Orientation of HBS in 200 kV/cm

Treat HBS as a rigid linear rotor with B = 19.12 GHz. A static field of 200 kV/cm acts on its dipole of 1.4 D (B3LYP/def2-TZVPPD). The coupling is 0.5034 GHz per D·kV/cm. In units of B, rounded, with constants dropped and nuclear spin ignored,

H = J² − 7.37 cos θ,

where θ is the angle between axis and field. The angular momentum J has projection M = 1 on the field. Bound the lowest energy E in this sector, and its ⟨cos θ⟩. All claims are about this model, not about experiment.

Bounds, including derived ones and the tabulated min U and max U, are rounded outwards (lower ones down, upper ones up). Slacks come from the printed numbers.

Put c = cos θ and write the state's θ dependence as (1 − c²)^(1/2)f(c). Then H takes f to −(1 − c²)f″ + 4cf′ + (2 − 7.37c)f. Dropping the derivatives gives E ≥ −5.37, from c = 1. The field-free state f = 1 has ⟨c⟩ = 0 and ⟨c²⟩ = 0.2, so E ≤ 2.000.

For f = exp(∫W dc) the local energy is

U = 2 − 7.37c + 4cW − (1 − c²)(W′ + W²),

and Barta's inequalities put E between its least and greatest values on [−1, 1]. The least is concave in W, so finding a good polynomial W is a convex problem.

W = 1.4 gives U = 0.04 − 1.77c + 1.96c², with minimum −0.360 at c = 0.45.

W = 1.536 − 0.24c gives U ≈ −0.1193 − 0.48872c + 1.1017c² − 0.73728c³ + 0.0576c⁴, with minima −0.1864 at c = 0.32 and −0.1860 at c = 1.

W = 1.5891 − 0.3738c + 0.095c² gives U ≈ −0.151439 − 0.015589c + 0.214583c² − 0.546989c³ + 0.43263c⁴ − 0.071022c⁵ + 0.009025c⁶, with minima −0.15175 at c = 0.04 and −0.15183 at c = 0.71.

In the table, Ritz's upper bound uses a polynomial f of one degree more than W. Degree 25 gives E ≤ −0.14504938, which is 2.15 below the field-free state's energy. Slack is the distance from min U up to that bound, relative to 2.15. The moments are those of the dual optimum, an uncertified distribution on the lowest points of U.

degree of W | min U | slack | max U | Ritz | ⟨c⟩ | ⟨c²⟩ | time
0 | −0.36 | 10% | 3.8 | 0.15 | 0.508 | 0.258 | 30 ms
1 | −0.187 | 2.0% | 2.3 | −0.128 | 0.491 | 0.327 | 50 ms
2 | −0.1519 | 0.32% | 1.2 | −0.14465 | 0.488 | 0.337 | 70 ms
3 | −0.1471 | 0.095% | 0.62 | −0.1450451 | 0.487 | 0.339 | 100 ms
5 | −0.14520 | 0.0070% | 0.07 | −0.14504938 | 0.487 | 0.340 | 200 ms
7 | −0.145063 | 0.00063% | −0.098 | −0.14504938 | 0.487 | 0.340 | 200 ms
10 | −0.14504974 | 1.7×10⁻⁵% | −0.1416 | −0.14504938 | 0.487 | 0.340 | 500 ms

The state of degree 25 has ⟨c⟩ = 0.487 and ⟨c²⟩ = 0.340. Altogether −0.14504974 ≤ E ≤ −0.14504938, or about −2.773 GHz for HBS. Barta's lower bound is closer than Ritz's upper one at degree 0. The constant W = 7.37/4 would make U flat, and the bound exact, if the cos²θ coupling were W² ≈ 3.39 in place of 0.

E is concave in the coupling x = 7.37 of cos θ, with slope −⟨cos θ⟩. Lower bounds on either side (each from its own W), with the Ritz bound at x (rounded up), therefore enclose the slope. W of degree 0 gives E ≥ 1 at x = 4.37 and E ≥ −2 at 10.37, so (1 + 0.14)/3 ≤ ⟨cos θ⟩ ≤ (−0.14 + 2)/3, or 0.38 ≤ ⟨cos θ⟩ ≤ 0.62. W of degree 1 gives E ≥ 1.11 at x = 4.37 and E ≥ −1.78 at 10.37, so (1.11 + 0.14)/3 ≤ ⟨cos θ⟩ ≤ (−0.14 + 1.78)/3, or 0.41 ≤ ⟨cos θ⟩ ≤ 0.55. W of degree 10 gives E ≥ −0.1401798 at x = 7.36 and E ≥ −0.1499231 at 7.38, so (−0.1401798 + 0.1450493)/0.01 ≤ ⟨cos θ⟩ ≤ (−0.1450493 + 0.1499231)/0.01, or 0.48695 ≤ ⟨cos θ⟩ ≤ 0.48738. The mean dipole of HBS along the field is between 0.68173 and 0.68234 D.

Gaps and ratios use the printed bounds unless stated. Intermediate decimals and uncertified values are each rounded from full precision. The final lower bound is the table's at degree 10.